Order of two Bloch levels at k = (0, 0, 1/2) in a monoclinic lattice with space group P2₁/m

A particle in the infinite continuum has H = −∇² + V, with

V = 0.8 C₁ − 0.5 C₂ − 0.4 C₃
C₁ = cos x
C₂ = cos z
C₃ = sin x sin y

The coordinates are the phases bᵢ·r of the cell's reciprocal basis, so ∇² = ∂x² + 0.5∂x∂z + 1.25∂y² + 1.5∂z², with energies in units of ħ²b₁²/2m. Reciprocal vectors G = (h, j, l) have integer entries, and |G|² = h² + 0.5hl + 1.25j² + 1.5l².

At Bloch vector k = (0, 0, 1/2), sector A is even under (x, y, z) → (x, −y + π, z), and odd under (−x, y + π, −z). Sector B is even under (−x, −y, −z) and (x, −y + π, z). Bound their lowest levels, E_A and E_B, and Δ = E_B − E_A.

Bounds are rounded outwards (lower ones down, upper ones up). Percentages and bounds on Δ come from the printed numbers.

Term by term V ≥ −(0.8×1 + 0.5×1 + 0.4×1) = −1.7, and subdividing the cell proves V ≥ v = −1.4.

Sector A has symmetrized waves of kinetic energy 0.375, 1.125, 1.625, …, of which ten are needed.

function | kinetic energy t | mean square
f₁ = sin(z/2) | 0.375 | 1/2
f₂ = sin(x − z/2) | 1.125 | 1/2
f₃ = sin(x + z/2) | 1.625 | 1/2
f₄ = sin y cos(z/2) | 1.625 | 1/4
f₅ = cos(x − z/2) sin y | 2.375 | 1/4
f₆ = cos(x + z/2) sin y | 2.875 | 1/4
f₇ = sin(3z/2) | 3.375 | 1/2
f₈ = sin(x − 3z/2) | 3.625 | 1/2
f₉ = sin(2x − z/2) | 3.875 | 1/2
f₁₀ = cos(2x − z/2) sin y | 5.125 | 1/4

C₁f₁ = −(1/2) f₂ + (1/2) f₃
C₂f₁ = −(1/2) f₁ + (1/2) f₇
C₃f₁ = (1/2) f₅ − (1/2) f₆
Vf₁ = 0.25 f₁ − 0.4 f₂ + 0.4 f₃ − 0.2 f₅ + 0.2 f₆ − 0.25 f₇
C₁f₂ = −(1/2) f₁ + (1/2) f₉
C₂f₂ = (1/2) f₃ + (1/2) f₈
C₃f₂ = (1/2) f₄ − (1/2) f₁₀
Vf₂ = −0.4 f₁ − 0.25 f₃ − 0.2 f₄ − 0.25 f₈ + 0.4 f₉ + 0.2 f₁₀

So f₁ has energy θ = 0.375 + 0.25 = 0.625, and squared couplings (after normalization) w₂ = 0.4² = 0.16, w₃ = 0.4² = 0.16, w₅ = 0.2²/2 = 0.02, w₆ = 0.2²/2 = 0.02 and w₇ = 0.25² = 0.0625. Orthogonal to f₁ and f₂, H ≥ t + v ≥ 1.625 − 1.4 = 0.225. So E = −0.05 is a lower bound if the Schur complement of H − E on f₁ and f₂ is nonnegative. Each other function lowers that by at most the product of its couplings over t + v − E, which leaves 1/2 × [[a, b], [b, c]], with
a = 0.675 − 0.16/0.275 − 0.02/1.025 − 0.02/1.525 − 0.0625/2.025 ≥ 0.029
c = 1.175 − 0.0825/0.275 − 0.0625/2.275 − 0.16/2.525 − 0.02/3.775 ≥ 0.778
|b| = |−0.4 + 0.1/0.275| ≤ 0.037
As a > 0 and ac ≥ b², E_A ≥ −0.05. From above, f₁ + u f₂ has energy (0.625 − 0.8 u + 1.125 u²)/(1 + u²), and u = 0.55 gives E_A ≤ 0.41.

Sector B starts at t = 0.375, 1.125, 1.625, …, of which ten are needed.

function | t | mean square
g₁ = cos(z/2) | 0.375 | 1/2
g₂ = cos(x − z/2) | 1.125 | 1/2
g₃ = cos(x + z/2) | 1.625 | 1/2
g₄ = sin y sin(z/2) | 1.625 | 1/4
g₅ = sin(x − z/2) sin y | 2.375 | 1/4
g₆ = sin(x + z/2) sin y | 2.875 | 1/4
g₇ = cos(3z/2) | 3.375 | 1/2
g₈ = cos(x − 3z/2) | 3.625 | 1/2
g₉ = cos(2x − z/2) | 3.875 | 1/2
g₁₀ = sin(2x − z/2) sin y | 5.125 | 1/4

C₁g₁ = (1/2) g₂ + (1/2) g₃
C₂g₁ = (1/2) g₁ + (1/2) g₇
C₃g₁ = (1/2) g₅ + (1/2) g₆
Vg₁ = −0.25 g₁ + 0.4 g₂ + 0.4 g₃ − 0.2 g₅ − 0.2 g₆ − 0.25 g₇
C₁g₂ = (1/2) g₁ + (1/2) g₉
C₂g₂ = (1/2) g₃ + (1/2) g₈
C₃g₂ = (1/2) g₄ + (1/2) g₁₀
Vg₂ = 0.4 g₁ − 0.25 g₃ − 0.2 g₄ − 0.25 g₈ + 0.4 g₉ − 0.2 g₁₀

Here θ = 0.375 − 0.25 = 0.125, and w₂ = 0.4² = 0.16, w₃ = 0.4² = 0.16, w₅ = 0.2²/2 = 0.02, w₆ = 0.2²/2 = 0.02 and w₇ = 0.25² = 0.0625. Keeping g₁ and g₂, with E = −0.412 below 1.625 − 1.4:
a = 0.537 − 0.16/0.637 − 0.02/1.387 − 0.02/1.887 − 0.0625/2.387 ≥ 0.2346
c = 1.537 − 0.0825/0.637 − 0.0625/2.637 − 0.16/2.887 − 0.02/4.137 ≥ 1.3235
|b| = |0.4 + 0.1/0.637| ≤ 0.557
As a > 0 and ac ≥ b², E_B ≥ −0.412. From above, g₁ + u g₂ has energy (0.125 + 0.8 u + 1.125 u²)/(1 + u²), and u = −0.35 gives E_B ≤ −0.015.

So far −0.822 ≤ Δ ≤ 0.035, which leaves the order open. Now let P project on a sector's n functions of least kinetic energy, listed above or not. Ritz's upper bound ignores the rest. Schur's lower bound keeps the couplings to them, but lowers V to −1.4 among them. Aronszajn's lowers W = V + 1.4 ≥ 0 to WP(PWP)⁻¹PW, and also bounds the second level, which Temple's inequality needs.

sector | n | Ritz (upper) | Schur | Aronszajn | Temple | (upper − best lower)/splitting | time
A | 1 | 0.63 | −0.48 | −0.36 | no bound | 204% | 4 ms
A | 4 | 0.355 | 0.269 | 0.275 | −0.002 | 16% | 4 ms
A | 9 | 0.3140 | 0.3080 | 0.3084 | 0.2762 | 1.2% | 4 ms
A | 20 | 0.30997 | 0.30979 | 0.30979 | 0.30763 | 0.037% | 6 ms
A | 44 | 0.30981880 | 0.30981809 | 0.30981810 | 0.30980300 | 0.00014% | 8 ms
B | 1 | 0.13 | −0.61 | −0.46 | no bound | 121% | 4 ms
B | 4 | −0.136 | −0.199 | −0.193 | −0.262 | 12% | 3 ms
B | 9 | −0.1709 | −0.1783 | −0.1776 | −0.1923 | 1.4% | 4 ms
B | 20 | −0.17625 | −0.17638 | −0.17638 | −0.17703 | 0.027% | 6 ms
B | 44 | −0.17636205 | −0.17636262 | −0.17636261 | −0.17636765 | 0.00012% | 8 ms

Hence −0.48618141 ≤ Δ ≤ −0.48618015, and B is lower. Among all the levels at this k (uncertified), E_A is band 2 and E_B is band 1.

First-order perturbation theory gives Δ = −0.5. Second order gives 0.625 − 0.16/0.75 − 0.16/1.25 − 0.02/2 − 0.02/2.5 − 0.0625/3 ≈ 0.245 for A, which is provably too low, by about 13% of |Δ|. For B it gives 0.125 − 0.16/0.75 − 0.16/1.25 − 0.02/2 − 0.02/2.5 − 0.0625/3 ≈ −0.255, which is provably too low, by about 16% of |Δ|.

Against E_B ≈ −0.17636, at n = 9 the Ritz value, −0.17097, is 0.00539 too high and the Schur bound, −0.17823, is 0.00187 too low. The omitted part of the state has mean kinetic energy 5.2 and mean potential −0.1 (uncertified), where the bound assumes −1.4. Giving every omitted function the least of their kinetic energies, 4.625, makes the Schur bound −0.17944, which multiplies its error by 1.6. Using the floor −1.7 instead makes the Schur bound −0.17886, which multiplies its error by 1.3.